26 + 2 unequal charges on the sphere S³ with the long-range repulsion −r

28 classical particles lie on the unit sphere in ℝ⁴: 26 of kind A with charge q = 1 and 2 of kind B with charge q = 4. A pair at chord distance r has the energy qq′ times −r. Enclose the lowest total energy E₀.

Bounds are rounded outwards (lower ones down, upper ones up). Unless stated otherwise, gaps come from the printed bounds, and shares of the gap are rounded so that they add up.

With t = x·y = 1 − r²/2, two unit charges have f(t) = −(2 − 2t)^(1/2). The zonal polynomials of S³ are P₁ = t, P₂ = (4t² − 1)/3, P₃ = 2t³ − t, P₄ = (16t⁴ − 12t² + 1)/5, … By the addition theorem, Σ_ij z_i z_j P_k(t_ij) ≥ 0 for any weights z.

First take z = q. Then any h = Σ c_k P_k ≤ f with c₁, c₂, … ≥ 0 gives E₀ ≥ [1156c₀ − 58h(1)]/2, as Σq = 34 and Σq² = 58. That is the Delsarte–Yudin problem for M = 578/29 ≈ 19.931 equal particles. If their low multipoles vanished, a particle's partners would have Σ t^j = M⟨t^j⟩ − 1, with the uniform average ⟨t^j⟩, that is −1, 3.9828, −1, 1.4914, −1, … The best h of degree m touches f at the nodes t of their Gauss or Radau rule, with weights w, and proves 29 Σ w f. The table uses the unrounded t and w.
m | t (w) | f(t) | lower bound
1 | −0.053 (18.93) | −1.451 | −796.7
2 | −1 (3.56), 0.166 (15.37) | −2.000, −1.291 | −782.01
3 | −0.559 (8.48), 0.358 (10.45) | −1.766, −1.133 | −777.74
4 | −1 (0.99), −0.409 (8.96), 0.407 (8.98) | −2.000, −1.679, −1.089 | −777.24

A single h touches f at the same t for all pairs, whatever their charges. Instead give pairs of the kinds a and b their own h_ab = c_ab + Σ G_k[a, b] P_k ≤ f. If the matrices G_k are positive semidefinite, each multipole term T_k = ½ Σ_ij q_i q_j G_k[a_i, a_j] P_k(t_ij) is nonnegative, and E is a constant plus Σ_pairs qq′(f − h_ab) + Σ T_k. A certificate of degree 4, checked in interval arithmetic, is
h_AA = −1.362723 + 0.76315 P₁ + 0.16903 P₂ + 0.06129 P₃ + 0.01812 P₄
h_AB = −1.369595 + 0.74 P₁ + 0.13564 P₂ + 0.0295 P₃ + 0.00071 P₄
h_BB = −1.378063 + 0.71756 P₁ + 0.10885 P₂ + 0.0142 P₃ + 0.00003 P₄
The G_k pass an exact positivity test, with determinants 5.9×10⁻⁶, 7.1×10⁻⁷, 6.8×10⁻⁸, 4.0×10⁻⁸. The constant is qq′c_ab for each pair, less ½q² Σ_k G_k[a, a] for each particle:
E₀ ≥ 325 × (−1.362723) + 208 × (−1.369595) + 16 × (−1.378063) − 13 × 1.01159 − 16 × 0.84064 = −776.410653.

Semidefinite programs give the best certificates. The middle columns are the dual optimum's nearest shell with at least 0.05 partners, as t (partners), and are uncertified.
degree | A around A | A around B | B around B | lower bound | seconds
1 | −0.006 (25) | −0.113 (26) | −0.231 (1) | −796.4 | 0.05
2 | 0.238 (20.2) | 0.062 (21.3) | −0.133 (1) | −781.62 | 0.08
4 | 0.537 (10.62) | 0.178 (16.3) | −0.073 (1) | −776.408 | 0.2
5 | 0.586 (8.6) | 0.222 (14.16) | −0.029 (1) | −776.0815 | 0.2
6 | 0.6 (8.02) | 0.22 (13.99) | −0.0003 (1) | −776.0408 | 0.2
10 | 0.602 (7.93) | 0.218 (14.08) | 0.001 (1) | −776.0391 | 0.2
18 | 0.602 (7.93) | 0.218 (14.08) | 0.001 (1) | −776.0391 | 0.5

The best of 800 numerical descents has its nearest pairs in these ranges (up to four in a row).
pairs | t (partners) | energy of all such pairs
A around A | 0.72 to 0.53 (7.08), 0.46 to 0.31 (1.38), 0.22 to −0.92 (16.54) | −444.12361
A around B | 0.29 to 0.12 (14), −0.34 (1), −0.4 to −0.55 (7), −0.63 to −0.64 (2) | −308.19865
B around B | −0.09 (1) | −23.66555
So −776.0391 ≤ E₀ ≤ −775.9878. Relative to the correlation energy (the 30.38 saved over random positions), the gap is 4.1% with a single h of degree 4, and with matrices 67% at degree 1, 19% at 2, 1.4% at 4, 0.31% at 5, 0.17% at 6, 0.17% at 10 and 0.17% at 18.

From unrounded values, the last gap comes from f − h on AA pairs (39%), T₆ (21%), f − h on AB pairs (14%), f − h on BB pairs (7%) and other terms, each no larger (19% in all). In the degree-18 certificate, the top eigenvectors of G₁, G₂, …, times the charges, weight a B 3.86, 3.08, 1.62, −0.17 times as much as an A, against the charge ratio 4.